The π population of C5 in NH₂CHCHCHCHCHCHNH₂ from density matrices under an energy cap

C₆H₁₀N₂ is the planar all-trans zigzag NH₂–CH–CH–CH–CH–CH–CH–NH₂, numbered 1 to 8 in that order. Its chain bonds lie in the yz plane at ±30° to +y, with the even atoms towards +z, and all its angles are 120°. Its bonds, and their symmetric copies, are N1–C2 = 1.38, C2–C3 = 1.37, C3–C4 = 1.45, C4–C5 = 1.37, N–H = 1.01 and C–H = 1.09 Å. Ĥ is the Coulomb Hamiltonian of 10 π electrons (50 more are frozen) in 8 orbitals: π₁² π₂² π₃² π₄² π₅² of Hartree–Fock (RHF) in cc-pVDZ, and the 3 virtual π combinations closest to the STO-3G space. Its rounded integrals define a finite-basis problem, not the continuum one. Energies are in mEh, with totals counted from E(RHF) = −341.883 Eh. The Fock levels are π₁ −491 (24% each on N1 and N8), π₂ −485 (30% each on N1 and N8), π₃ −404 (28% each on C4 and C5), π₄ −312 (25% each on C3 and C6), π₅ −208 (15% each on C4 and C5), π₆ 223 (22% each on C2 and C7), π₇ 347 (23% each on C2 and C7) and π₈ 440 (26% each on C4 and C5). Percentages are uncertified weights of orbitals on atoms and, below, of vectors in excitations i → a of the RHF determinant (only the largest are listed).

ψ is the lowest of 600 ¹Ag states (in C₂h), and A is the π population of C5, the number of electrons in its atomic orbital, averaged over its C₂h images. Operators are projected on these states. Atomic orbitals are the valence STO-3G functions, projected on the active orbitals and Löwdin-orthogonalized. Enclose ⟨A⟩ in ψ by semidefinite programs over the 580 elements of the one- and two-electron density matrices, given the electron number N, the spin S and an upper bound U on the energy. Bounds are rounded outwards. Widths are taken from the printed bounds; other table entries, intermediate steps and diagnostics use unrounded values.

The one-electron matrix of A has the rounded eigenvalues 0 (×6), 0.5 (×2). Filling the unrounded ones from either end with 5 pairs gives A₋ = 0 ≤ A ≤ A₊ = 2. Shell by shell, RHF gives 2×0.0404 (π₁) + 2×0.0034 (π₂) + 2×0.2820 (π₃) + 2×0.0365 (π₄) + 2×0.1548 (π₅) ≈ 1.034. Every state has ⟨O†O⟩ ≥ 0 for O ~ aa (D), a†a† (Q) and a†a (G), and ⟨O†O + OO†⟩ ≥ 0 for aaa (T1) and a†aa (T2). For O ~ a†a that keep its spin and spatial symmetry, the eigenstate ψ also obeys 12 Brillouin equations ⟨[Ĥ, O]⟩ = 0 (B) and, being the lowest, stability, ⟨[O†, [Ĥ, O]]⟩ ≥ 0 (St). So ⟨A⟩ lies between the extremes of A over all density matrices that pass these tests and have ⟨Ĥ⟩ ≤ U; no gap is needed. With U = −71.74, from full CI, verified dual solutions give these intervals, whose widths are in units of 0.00650, the distance from RHF's 1.03390 to the uncertified true 1.02740:
conditions | largest block | seconds | energy ≥ | ⟨A⟩ | width
D and occupations ≤ 2 | 20 | 0.61 | −4459 | [A₋, A₊] | 310
DQ | 20 | 1.2 | −406 | [0.74, 1.54] | 120
DQG | 32 | 2.5 | −76.6 | [0.986, 1.078] | 14
DQG + B | 32 | 2.5 | −76.6 | [1.016, 1.047] | 4.8
DQG + T1 + T2 | 256 | 100 | −71.811 | [1.022, 1.033] | 1.7
DQG + T1 + T2 + B | 256 | 100 | −71.811 | [1.0264, 1.0286] | 0.34

B removes 66% of the DQG width. It cannot raise the energy bound, since the relaxed set is closed under orbital rotations. T1 and T2 take the distance from that bound to U from 4.86 to 0.071, for which a square-root law predicts a width of 0.092×√(0.071/4.86) ≈ 0.011; it is 0.011. Keeping occupations between 0 and 2, DQG + B gives [1.004, 1.062] without D, [0.995, 1.093] without Q and [0.78, 1.50] without G.

On states of this N and S, with the squares O†O sorted by O's spin, the DQG certificates read, with rounded multipliers, A − 0.986 ⪰ 0.00465(U − Ĥ) + squares, whose mean in ψ includes 42% from singlet G, 22% from singlet Q and 16% from singlet D; and 1.078 − A ⪰ 0.00508(U − Ĥ) + squares, whose mean in ψ includes 41% from singlet G, 24% from singlet Q and 17% from triplet G. DQG's extreme one-electron density matrices (uncertified) differ most in:
element | of A | at the minimum | in ψ | at the maximum
π₄–π₆ | 0.086 | −0.066 | −0.031 | 0.081
π₄–π₈ | 0.097 | −0.049 | 0.005 | 0.080
π₃–π₇ | 0.08 | −0.058 | 0.009 | 0.041
π₅–π₇ | 0.06 | −0.081 | −0.012 | −0.003
The minimum has |⟨[Ĥ, O]⟩| = 79 for the rotation of π₃ into π₇, and a violated doublet T2 condition, led by a†(π₅) a(π₆) a(π₃). The maximum has |⟨[Ĥ, O]⟩| = 86 for the rotation of π₄ into π₈, and a violated doublet T2 condition, led by a†(π₈) a(π₇) a(π₅).

Looser caps give these intervals, beside the extremes over genuine states under the same cap:
cap U | all ¹Ag states (uncertified) | DQG | DQG + B | DQG + B + St
none | – | [A₋, A₊] | [0.05, 2.00] | [0.49, 1.67]
0 (RHF) | [0.85, 1.23] | [0.83, 1.25] | [0.94, 1.14] | [0.94, 1.14]
−67.5 (CISD) | [0.988, 1.069] | [0.96, 1.10] | [1.010, 1.054] | [1.010, 1.054]
−71.74 (full CI) | [1.0259, 1.0289] | [0.986, 1.078] | [1.016, 1.047] | [1.016, 1.047]

Under the RHF and CISD caps, DQG + B gives a narrower interval than perfect knowledge of which density matrices belong to states would. With no cap, B and St leave 59% of DQG's interval, and B alone 98%. The RHF value, 1.033903, is first excluded by DQG + T1 + T2, and DQG + T1 + T2 + B proves that correlation in this space lowers ⟨A⟩ by 0.0053 to 0.0076.